Limits on short-range order in an alloy on the triangular lattice

The infinite triangular lattice consists of the integer points (x, y), with metric R² = x² + xy + y². A fraction θ of the sites hold solute atoms (n = 1), and the rest host atoms (n = 0). Each symmetry class of pairs has a mean P = ⟨nᵢnⱼ⟩ and a Warren–Cowley parameter α = (P − θ²)/(θ − θ²).

class | R² | example | pairs per site
1 | 1 | (0,0) to (1,0) | 3
2 | 3 | (0,0) to (1,1) | 3
4 | 7 | (0,0) to (2,1) | 6

Bound α₄ from both sides, over all arrangements with (θ, α₁, α₂) = (2/5, 0.35, 0.6), (1/6, 0.25, 0.25), (1/6, 0, 0.75), (1/4, −0.3, 0.05), (1/3, −0.15, 0.7), (1/3, −0.05, 0.05), (1/4, 0.3, −0.1), (1/4, 0.5, 0.1) or (1/5, 0.2, −0.15).

An inequality that holds in every state of a small cluster can be averaged over all the cluster's symmetry images. That makes it a linear constraint on the moments (θ, P₁, P₂, P₄) in any configuration, periodic or not. Below, a, b, c, … are the values on a cluster's sites, in order, and brackets give the classes of their pairs. Coexisting domains of periodic structures attain any weighted mean of their moments.

For (2/5, 0.35, 0.6), P = (4 + 6α)/25.
On the equilateral triangle a (0,0), b (1,0), c (0,1) [all pairs in class 1], the integer N = a+b+c has ⟨N⟩ = 3θ and ⟨N²⟩ = 3θ + 6P₁, so (N−1)(N−2) ≥ 0 gives L₁ = 1 − 3θ + 3P₁ ≥ 0.
P₁ = (3θ + L₁ − 1)/3 ≥ 1/15, so α₁ ≥ −7/18. Let I be solute atoms only where x − y ≡ 0 mod 3 (3-site √3×√3 cell), with moments (1/3, 0, 1/3, 0). Let II be solute atoms only where y ≡ 0 mod 2 (2-site cell), with moments (1/2, 1/6, 1/6, 1/6). The mixture (3/5) I + (2/5) II attains it.
On (0,0), (1,0) [in class 1], L₂ = ⟨b(1−a)⟩ = θ − P₁ ≥ 0.
P₁ = θ − L₂ ≤ 2/5, so α₁ ≤ 1. Let III be the pure host, with moments (0, 0, 0, 0). Let IV be the pure solute, with moments (1, 1, 1, 1). The mixture (3/5) III + (2/5) IV attains it.

Now fix α₁ = 0.35, so that P₁ = 61/250.
On the centred triangle a (1,−1), b (−1,0), c (0,0), d (0,1) [ac, bc, cd in class 1; ab, ad, bd in 2], N = a+b−c+d has ⟨N⟩ = 2θ and ⟨N²⟩ = 4θ − 6P₁ + 6P₂, so N(N−1) ≥ 0 gives L₃ = θ − 3P₁ + 3P₂ ≥ 0.
P₂ = (3P₁ + L₃ − θ)/3 ≥ 83/750, so α₂ ≥ −37/180. Let V be solute atoms only where y ≡ 0 mod 3 (3-site cell), with moments (1/3, 1/9, 0, 1/9). Let VI be solute atoms only where y ≡ 0, 1 mod 4 (4-site cell), with moments (1/2, 1/3, 1/6, 1/6). The mixture (33/250) III + (51/250) V + (83/125) VI attains it.
On (0,0), (1,1) [in class 2], L₄ = ⟨b(1−a)⟩ = θ − P₂ ≥ 0.
P₂ = θ − L₄ ≤ 2/5, so α₂ ≤ 1. The mixture (36/125) III + (117/250) I + (61/250) IV attains it.

Now fix α₂ = 0.6, so that P₁ = 61/250 and P₂ = 38/125.
On (0,0), (1,0), (2,1) [ab in 1; bc in 2; ac in 4], (a−b+c)(a−b+c−1) ≥ 0 gives L₅ = θ − P₁ − P₂ + P₄ ≥ 0.
P₄ = P₁ + P₂ + L₅ − θ ≥ 37/250, so α₄ ≥ −1/20. Let VII be solute atoms only where y ≡ 0, 1, 2 mod 6 (6-site cell), with moments (1/2, 7/18, 5/18, 1/6). The mixture (21/125) III + (81/250) I + (54/125) VII + (19/250) IV attains it.
On (0,0), (2,1), (1,2) [bc in 1; ab, ac in 4], (b+c−a)(b+c−a−1) ≥ 0 gives L₆ = θ + P₁ − 2P₄ ≥ 0.
P₄ = (θ + P₁ − L₆)/2 ≤ 161/500, so α₄ ≤ 27/40. Let VIII be solute atoms only where 2x − y ≡ 0 mod 7 (7-site √7×√7 cell), with moments (1/7, 0, 0, 1/14). Let IX be solute atoms only where x − y ≡ 0, 1 mod 4 (4-site cell), with moments (1/2, 1/6, 1/3, 1/3). The mixture (51/250) III + (63/250) VIII + (9/25) IX + (23/125) IV attains it. These bounds on α₄ span 44% of a lone pair's range, −2/3 to 1.

For (1/6, 0.25, 0.25), P = (1 + 5α)/36, so P₁ = 1/16 and P₂ = 1/16.
Trivially P₄ ≥ 0, so α₄ ≥ −1/5. Let X be solute atoms only at (0,0), with periods (2,0), (0,2) (4-site 2×2 cell), with moments (1/4, 0, 0, 0). Let XI be solute atoms only at (0,−1), (1,−1), (−1,0), (0,0), (1,0), (−1,1), (0,1), with periods (5,0), (0,5) (25-site 5×5 cell), with moments (7/25, 4/25, 2/25, 0). The mixture (79/192) III + (5/48) X + (25/64) XI + (3/32) I attains it.
P₄ = (θ + P₁ − L₆)/2 ≤ 11/96, so α₄ ≤ 5/8. The mixture (5/24) III + (35/48) VIII + (1/16) IV attains it. These bounds on α₄ span 69% of a lone pair's range, −1/5 to 1.

For (1/6, 0, 0.75), P = (1 + 5α)/36, so P₁ = 1/36 and P₂ = 19/144.
Trivially P₄ ≥ 0, so α₄ ≥ −1/5. The mixture (17/36) III + (25/144) XI + (17/48) I attains it.
On a (−1,−1), b (0,0), c (1,0), d (0,1) [bc, bd, cd in 1; ab in 2; ac, ad in 4], N = b+c+d−a has ⟨N⟩ = 2θ and ⟨N²⟩ = 4θ + 6P₁ − 2P₂ − 4P₄, so N(N−1) ≥ 0 gives L₇ = θ + 3P₁ − P₂ − 2P₄ ≥ 0.
P₄ = (θ + 3P₁ − P₂ − L₇)/2 ≤ 17/288, so α₄ ≤ 9/40. The mixture (5/9) III + (7/144) VIII + (11/48) I + (1/6) IX attains it. These bounds on α₄ span 35% of a lone pair's range, −1/5 to 1.

For (1/4, −0.3, 0.05), P = (1 + 3α)/16, so P₁ = 1/160 and P₂ = 23/320.
Trivially P₄ ≥ 0, so α₄ ≥ −1/3. The mixture (47/640) III + (109/160) X + (5/128) XI + (33/160) I attains it.
On a (0,−1), b (1,−1), c (2,−1), d (−1,0), e (0,0), f (1,0), g (2,0), k (−1,1), l (0,1), m (1,1), o (−1,2), p (0,2), add these lines, whose means follow the arrows:
  −2(b + k + m) − 6(e + f + l) → −24θ
  6(ef + el + fl) + 5(be + bf + ek + fm + kl + lm) + 4(ab + ad + ae + bc + cf + cg + de + dk + fg + gm + ko + lo + lp + mp + op) → 108P₁
  4(ak + bd + bg + cm + kp + mo) + 2(bl + em + fk) + af + ce + dl + eo + fp + gl → 36P₂
  −2(ag + ao + cd + cp + dp + go) − 4(am + bo + bp + ck + dm + gk) → −36P₄
  al + cl + df + eg + ep + fo − 2(ac + do + gp) → 0, in a further class 3, with R² = 4
Over 2¹² states the least sum is −6, so L₈ = 1 − 4θ + 18P₁ + 6P₂ − 6P₄ ≥ 0.
P₄ = (1 − 4θ + 18P₁ + 6P₂ − L₈)/6 ≤ 29/320, so α₄ ≤ 3/20. Let XII be solute atoms only where x − y ≡ 0 mod 4 (4-site cell), with moments (1/4, 0, 1/12, 1/12). Let XIII be solute atoms only where 2x − y ≡ 0, 2 mod 7 (7-site √7×√7 cell), with moments (2/7, 1/21, 1/21, 1/6). The mixture (7/160) VIII + (3/80) X + (63/80) XII + (21/160) XIII attains it. These bounds on α₄ span 36% of a lone pair's range, −1/3 to 1.

For (1/3, −0.15, 0.7), P = (1 + 2α)/9, so P₁ = 7/90 and P₂ = 4/15.
On a (0,−1), b (1,−1), c (2,−1), d (3,−1), e (−1,0), f (0,0), g (1,0), k (2,0), l (3,0), m (−1,1), o (0,1), p (1,1), r (2,1), s (−1,2), t (0,2), u (1,2), v (−1,3), w (0,3), add:
  14(g + o + p) + 2(f + k + t) → 48θ
  −(af + dk + ef + kl + tv + tw) − 2(go + gp + op) − 3(fg + fo + gk + kp + ot + pt) − 5(bg + cg + mo + os + pr + pu) → −60P₁
  −2(ag + dg + eo + lp + ov + pw) − 3(bo + cp + gm + gr + ou + ps) − 6(fp + gt + ko) → −48P₂
  5(bt + ct + fr + fu + km + ks) + 3(br + bs + cm + cu + mu + rs) + 2(ak + as + bl + ce + df + du + et + fv + kw + lt + mw + rv) + ap + do + ep + gv + gw + lo → 78P₄
Over 2¹⁸ states the least sum is 0, so L₉ = 8θ − 10P₁ − 8P₂ + 13P₄ ≥ 0.
P₄ = (10P₁ + 8P₂ + L₉ − 8θ)/13 ≥ 11/585, so α₄ ≥ −27/65. The mixture (43/1710) III + (35/171) XI + (373/570) I + (11/95) VII only reaches −157/380.
On the sites of L₅, (a+b−c)(a+b−c−1) ≥ 0 gives L₁₀ = θ + P₁ − P₂ − P₄ ≥ 0.
P₄ = θ + P₁ − P₂ − L₁₀ ≤ 13/90, so α₄ ≤ 3/20. The mixture (2/9) III + (11/30) I + (2/5) IX + (1/90) IV attains it. These bounds on α₄ span 38% of a lone pair's range, −1/2 to 1.

For (1/3, −0.05, 0.05), P = (1 + 2α)/9, so P₁ = 1/10 and P₂ = 11/90.
On a cluster of 16 sites, optimized weights (not listed), checked on all 2¹⁶ states, give L₁₁ = 27 − 108θ + 21P₁ + 27P₂ + 127P₄ ≥ 0.
P₄ = (108θ + L₁₁ − 27 − 21P₁ − 27P₂)/127 ≥ 18/635, so α₄ ≥ −473/1270. Let XIV be solute atoms only where 4x − y ≡ 0, 1, 2, 5, 6, 17, 18 mod 21 (21-site √21×√21 cell), with moments (1/3, 4/21, 2/21, 1/42). Let XV be solute atoms only at (0,0), (3,0), (3,1), (0,3), (1,3), (3,3), with periods (4,0), (0,4) (16-site 4×4 cell), with moments (3/8, 3/16, 1/16, 1/16). The mixture (124/585) X + (10/39) I + (7/65) XIV + (248/585) XV only reaches −24/65.
P₄ = (θ + P₁ − L₆)/2 ≤ 13/60, so α₄ ≤ 19/40. The mixture (7/90) VIII + (56/75) XIII + (2/15) IX + (19/450) IV attains it. These bounds on α₄ span 56% of a lone pair's range, −1/2 to 1.

For (1/4, 0.3, −0.1), P = (1 + 3α)/16, so P₁ = 19/160 and P₂ = 7/160.
Trivially P₄ ≥ 0, so α₄ ≥ −1/3. Let XVI be solute atoms only where y ≡ 0 mod 4 (4-site cell), with moments (1/4, 1/12, 0, 0). The mixture (21/320) III + (1/80) X + (3/8) XVI + (35/64) XI attains it.
On a cluster of 19 sites, optimized weights (not listed), checked on all 2¹⁹ states, give L₁₂ = 21θ − 40P₁ + 41P₂ − 22P₄ ≥ 0.
P₄ = (21θ − 40P₁ + 41P₂ − L₁₂)/22 ≤ 367/3520, so α₄ ≤ 49/220. The mixture (57/160) III + (81/160) V + (9/80) VI + (1/40) IV only reaches 1/5. These bounds on α₄ span 42% of a lone pair's range, −1/3 to 1.

For (1/4, 0.5, 0.1), P = (1 + 3α)/16, so P₁ = 5/32 and P₂ = 13/160.
On a (0,−1), b (1,−1), c (0,0), d (1,0), e (2,0), f (0,1), g (1,1), k (2,1), l (−1,2), add:
  2(d + f) + c + g → 6θ
  −(ac + bd + cd + cf + de + df + dg + fg + gk) − 2fl → −11P₁
  cg → P₂
  ae + al + bk + bl + el + kl → 6P₄
Over 2⁹ states the least sum is 0, so L₁₃ = 6θ − 11P₁ + P₂ + 6P₄ ≥ 0.
P₄ = (11P₁ + L₁₃ − 6θ − P₂)/6 ≥ 11/480, so α₄ ≥ −19/90. Let XVII be solute atoms only where y ≡ 0, 1 mod 5 (5-site cell), with moments (2/5, 4/15, 2/15, 1/15). The mixture (39/160) III + (15/32) XI + (1/4) XVII + (3/80) VII attains it.
On a cluster of 19 sites, optimized weights (not listed), checked on all 2¹⁹ states, give L₁₄ = 13θ − 26P₁ + 25P₂ − 12P₄ ≥ 0.
P₄ = (13θ − 26P₁ + 25P₂ − L₁₄)/12 ≤ 13/128, so α₄ ≤ 5/24. Let XVIII be solute atoms only where 2x − y ≡ 0, 1, 3, 6 mod 8 (8-site cell), with moments (1/2, 1/4, 1/6, 1/3). The mixture (79/160) III + (3/160) V + (1/10) XVIII + (31/80) VI only reaches 1/5. These bounds on α₄ span 31% of a lone pair's range, −1/3 to 1.

For (1/5, 0.2, −0.15), P = (1 + 4α)/25, so P₁ = 9/125 and P₂ = 2/125.
Trivially P₄ ≥ 0, so α₄ ≥ −1/4. The mixture (28/125) III + (12/125) X + (12/25) XVI + (1/5) XI attains it.
On a cluster of 19 sites, optimized weights (not listed), checked on all 2¹⁹ states, give L₁₅ = 26θ − 39P₁ + 60P₂ − 39P₄ ≥ 0.
P₄ = (26θ − 39P₁ + 60P₂ − L₁₅)/39 ≤ 419/4875, so α₄ ≤ 56/195. Let XIX be solute atoms only where 4x − 3y ≡ 0, 1, 3, 5, 16, 18 mod 20 (20-site cell), with moments (3/10, 1/10, 1/30, 3/20). The mixture (52/125) III + (4/25) XIX + (9/25) V + (8/125) XVIII only reaches 17/60. These bounds on α₄ span 43% of a lone pair's range, −1/4 to 1.

The searches whose results were kept took 5 s.